OHe⁹⁺ at a bond length of 0.8, lowest δ state: a lower bound from the local energy, built term by term

An electron moves around two fixed nuclei on the z axis: A, of charge 8, at z = −0.4, and B, of charge 2, at z = 0.4. Its distances are a from A and b from B. E is the lowest level with angular momentum 2 about the z axis. In atomic units, without the constant Coulomb energy between A and B,
  H = −∇²/2 + V, with V = −8/a − 2/b.
A large variational calculation gives E ≈ −5.11213 (computed), and the continuum for this symmetry starts at 0. The task is to prove a lower bound without a basis set.

Use the prolate spheroidal coordinates λ = 5(a + b)/4 and μ = 5(a − b)/4, and let p = λ² − μ², so that λ ≥ 1, −1 ≤ μ ≤ 1 and V = 15μ/p − 25λ/p. The lowest state is unique and has no nodes beyond those that its symmetry forces, so it is χ times a function of λ and μ, where χ = (x + iy)². As ∇²χ = 0, ∇²(χf) = χΔf, where Δf = ∇²f + 2∇χ·∇f/χ. Then
  |∇λ|² = 25(λ² − 1)/(4p), |∇μ|² = 25(1 − μ²)/(4p), ∇λ·∇μ = 0, Δλ = 75λ/(2p), Δμ = −75μ/(2p).

The local energy of φ = χ exp(−S) is
  W = Hφ/φ = V + ΔS/2 − |∇S|²/2.
For any state ψ of this form, integration by parts gives ⟨ψ|H − W|ψ⟩ = ∫|∇ψ − ψ∇φ/φ|²/2 ≥ 0, so E ≥ inf W (Barta's inequality). Here S must be finite inside the region. It may have cusps, but no kink across a surface, which would add a delta function to W. W is concave in the coefficients of S, so optimizing them is a convex problem with one constraint for each configuration, and only a few constraints are active. Adding a multiple of f to S changes W at the rate Δf/2 − ∇S·∇f. It can raise the best bound by at most its coefficient times the sum of these rates, weighted by the active constraints' Lagrange multipliers. Limits are for ε → 0⁺. Where W diverges, the constraint is that its leading coefficient is not negative, and the rates are those of that coefficient. The rates use the printed coefficients. Multipliers and optimized values are only computed. The multipliers add up to 1, apart from those where W diverges, and negligible ones are left out. “Proved” means that W ≥ the bound, with its denominators cleared, was verified rigorously for all configurations by Bernstein subdivision. Proved bounds are rounded down, and the gaps and their percentages come from the bounds and E as printed.

Start with S = αλ + βμ, for which
  W = −25α²(λ² − 1)/(8p) − 25β²(1 − μ²)/(8p) + 25(3α − 4)λ/(4p) + 15(4 − 5β)μ/(4p).
With β = 0.8 and α = 1.334, E ≥ −5.57 is proved, which leaves a gap of 0.46 to the computed E.
At the optimum, the active constraints are:
  (1) λ = 6, μ = 1 (on the axis, 2.0 from B): W = −25α²/8 + 45α/14 − 15β/28 − 27/7, multiplier 1
  (2) λ = 1, μ = ε − 1 (at A): εW → 75α/8 + 75β/8 − 20, multiplier 0.3
  (3) λ = 1 + ε, μ = 1 (at B): εW → 75α/8 − 75β/8 − 5, multiplier 0.24
Constraint (1) lies on μ = 1, where
  W = −25α²/8 + 15(4 − 5β)/(4(λ² − 1)) + 25(3α − 4)λ/(4(λ² − 1)).

Each new term comes from a scan of simple ones, with constants sized from the variational wave function. Every candidate in turn is added, with all the coefficients roughly optimized, and one is picked by how much of the gap it closes, with a penalty for a long Δf. The other candidates shown are sampled afterwards, favouring those that gain, but leaving out any that beat it or nearly tie. Pairs of the candidates shown are tried too, though some may be skipped. A pair is kept only if it looks clearly better than those tried that include the term picked and have no tiny coefficient. The search also tries dropping a term that it added earlier, or changing any constant in it. These tries are reported only when they are adopted.

Round 1. About 20 candidates are tried for a term γf, including these:
  f = μ², Δf = 25(1 − 7μ²)/(2p).
  f = 1/(3 + μ), Δf = (150μ/(3 + μ)² + 50(1 − μ²)/(3 + μ)³)/(4p).
  f = μ⁴, Δf = 75(μ² − 3μ⁴)/p.
  f = 1/λ², Δf = −75(1/λ⁴ + 1/λ²)/(2p).
  f = μ³, Δf = 75(μ − 4μ³)/(2p).
  f = 1/λ, Δf = −25(1/λ³ + 2/λ)/(2p).
With all the coefficients optimized again:
  f | rates at (1), (2), (3) | weighted sum | best γ | bound
  μ² | −1.1, −19, −19 | −11 | −0.076 | −5.16
  1/(3 + μ) | 0.033, −2.3, 0.59 | −0.52 | −2.3 | −5.20
  μ⁴ | −2.1, −38, −38 | −23 | −0.076 | −5.22
  1/λ² | 0.062, −19, −19 | −10 | no gain (meaning under about 1% of what is left to gain)
  μ³ | −1.6, 28, −28 | 0.08 | no gain
  1/λ | 0.17, −9.4, −9.4 | −4.9 | no gain
Keep μ², so that S = αλ + βμ + γμ².
With γ = −0.076, β = 0.819 and α = 1.25, E ≥ −5.158 is proved, which leaves a gap of 0.046.
At the optimum, the active constraints are:
  (1) λ = 2.76, μ = −0.36 (0.96 from A): multiplier 0.91
  (2) λ = 2.8, μ = 1 (on the axis, 0.72 from B): multiplier 0.09

Round 2. About 20 candidates are tried for a term δf, including these:
  f = λμ, Δf = 0.
  f = 1/λ.
  f = ln(1 + λ), Δf = (150λ/(1 + λ) − 25(λ² − 1)/(1 + λ)²)/(4p).
  f = ln(λ), Δf = 25(1/λ² + 5)/(4p).
  f = μ²/λ, Δf = 25(1/λ − μ²/λ³ − 9μ²/λ)/(2p).
With all the coefficients optimized again:
  f | rates at (1), (2) | weighted sum | best δ | bound
  λμ | 0.73, −7.8 | −0.038 | no gain
  1/λ | 0.26, 0.30 | 0.26 | 0.051 | −5.144
  ln(1 + λ) | −0.19, −0.25 | −0.20 | −0.14 | −5.130
  ln(λ) | −0.36, −0.45 | −0.37 | −0.068 | −5.133
  μ²/λ | 0.23, −1.7 | 0.056 | 0.021 | −5.156
Keep ln(1 + λ), so that S = αλ + βμ + γμ² + δ ln(1 + λ).
With δ = −0.14, γ = −0.075, β = 0.818 and α = 1.281, E ≥ −5.1301 is proved, which leaves a gap of 0.018.
At the optimum, the active constraints are:
  (1) λ = 2.56, μ = −0.36 (0.88 from A): multiplier 0.83
  (2) λ = 1/ε + 1, μ = 0 (far away, in the midplane): W → −25α²/8, multiplier 0.09
  (3) λ = 2.6, μ = 1 (on the axis, 0.64 from B): multiplier 0.08
Constraint (2) lies on λ = 1/ε + 1, where
  W → −25α²/8.

Round 3. About 17 candidates are tried for a term ηf, including these:
  f = μ²/(10 + λ), Δf = (50(1 − 7μ²)/(10 + λ) − 150λμ²/(10 + λ)² + 50μ²(λ² − 1)/(10 + λ)³)/(4p).
  f = 1/λ².
  f = μ²/(1 + λ), Δf = (50(1 − 7μ²)/(1 + λ) − 150λμ²/(1 + λ)² + 50μ²(λ² − 1)/(1 + λ)³)/(4p).
  f = μ³.
With all the coefficients optimized again:
  f | rates at (1), (2), (3) | weighted sum | best η | bound
  μ²/(10 + λ) | 0.0492, 0, −0.518 | −0.00060 | no gain
  1/λ² | 0.29, 0, 0.33 | 0.27 | 0.0051 | −5.1285
  μ²/(1 + λ) | 0.18, 0, −1.7 | 0.013 | no gain
  μ³ | −0.79, 0, −9.8 | −1.4 | −0.0089 | −5.1173
Keep μ³, so that S = αλ + βμ + γμ² + δ ln(1 + λ) + ημ³.
With η = −0.009, δ = −0.145, γ = −0.0681, β = 0.827 and α = 1.2796, E ≥ −5.1175 is proved, which leaves a gap of 0.0054.
At the optimum, the active constraints are:
  (1) λ = 2.56, μ = −0.2 (0.94 from A): multiplier 0.78
  (2) λ = 1/ε + 1, μ = 0 (far away, in the midplane): W → −25α²/8, multiplier 0.09
  (3) λ = 2.6, μ = −1 (on the axis, 0.64 from A): multiplier 0.09
  (4) λ = 2.6, μ = 1 (on the axis, 0.64 from B): multiplier 0.04
Constraint (3) lies on μ = −1, where
  W = 75δλ/(4(1 + λ)(λ² − 1)) − 25δ/(8(1 + λ)²) + 15(5β − 10γ + 15η − 4)/(4(λ² − 1)) + 25(3α − 4)λ/(4(λ² − 1)) − 25(α + δ/(1 + λ))²/8.

Round 4. Try other constants in the term ln(1 + λ), written as ln(k + λ):
  k = 0.2: −5.1176
  k = 0.5: −5.1141
  k = 3: −5.1273
  k = 5: −5.1320
Keep k = 0.5, so that S = αλ + βμ + γμ² + δ ln(0.5 + λ) + ημ³.
With η = −0.0089, δ = −0.1205, γ = −0.068, β = 0.8267 and α = 1.2777, E ≥ −5.1142 is proved, which leaves a gap of 0.0021.
At the optimum, the active constraints are:
  (1) λ = 2.98, μ = −0.2 (1.1 from A): multiplier 0.8
  (2) λ = 3, μ = −1 (on the axis, 0.80 from A): multiplier 0.12
  (3) λ = 3, μ = 1 (on the axis, 0.80 from B): multiplier 0.05
  (4) λ = 1, μ = −0.2 (between A and B, 0.32 from A): multiplier 0.03
  (5) λ = 1, μ = ε − 1 (at A): εW → 75α/8 + 75β/8 − 75γ/4 + 25δ/4 + 225η/8 − 20, multiplier 0.00024
Constraint (4) lies on λ = 1, where
  W = 25γ/4 + 75ημ/4 + 25(3α + 2δ − 4)/(4(1 − μ²)) + 15(4 − 5β)μ/(4(1 − μ²)) − 75γμ²/(2(1 − μ²)) − 225ημ³/(4(1 − μ²)) − 25(β + 2γμ + 3ημ²)²/8.

Round 5. About 15 candidates are tried for a term ζf, including these:
  f = μ²/(10 + λ).
  f = 1/(2 + μ), Δf = (150μ/(2 + μ)² + 50(1 − μ²)/(2 + μ)³)/(4p).
  f = μ²/(0.5 + μ²), Δf = 25(1 − 13μ² − 6μ⁴)/((1 + 2μ²)³(λ² − μ²)).
  f = 1/λ².
  f = μ²/λ.
  f = μ⁵, Δf = 125(2μ³ − 5μ⁵)/(2p).
  f = μ⁴.
With all the coefficients optimized again:
  f | rates at (1), (2), (3), (4), (5) | weighted sum | best ζ | bound
  μ²/(10 + λ) | 0.057, −0.35, −0.35, 0.61, −1.8 | 0.0040 | no gain
  1/(2 + μ) | 0.16, −2.3, 0.26, 1.5, −9.4 | −0.092 | −0.019 | −5.11324
  μ²/(0.5 + μ²) | 0.92, −1.0, −1.0, 8.5, −4.2 | 0.82 | 0.00083 | −5.11361
  1/λ² | 0.26, 0.29, 0.29, −39, −19 | −0.92 | −0.0016 | −5.11329
  μ²/λ | 0.26, −1.2, −1.2, 6.0, −28 | 0.18 | no gain
  μ⁵ | −0.056, 12, −12, −0.51, 47 | 0.79 | 0.00072 | −5.11375
  μ⁴ | 0.17, −9.4, −9.4, 1.5, −38 | −1.4 | −0.00082 | −5.11305
Keep μ⁴, so that S = αλ + βμ + γμ² + δ ln(0.5 + λ) + ημ³ + ζμ⁴.
With ζ = −0.00082, η = −0.00924, δ = −0.121, γ = −0.06664, β = 0.82751 and α = 1.27766, E ≥ −5.11309 is proved, which leaves a gap of 0.00096.

In all, S = 1.27766λ + 0.82751μ − 0.06664μ² − 0.121 ln(0.5 + λ) − 0.00924μ³ − 0.00082μ⁴
gives E ≥ −5.11309. The gap is 0.21% of the first one, and 0.019% of the binding energy. Optimized, all the terms give −5.11305, and leaving out one that was added earlier would give:
  without μ²: −5.194
  without ln(0.5 + λ): −5.144
  without μ³: −5.1237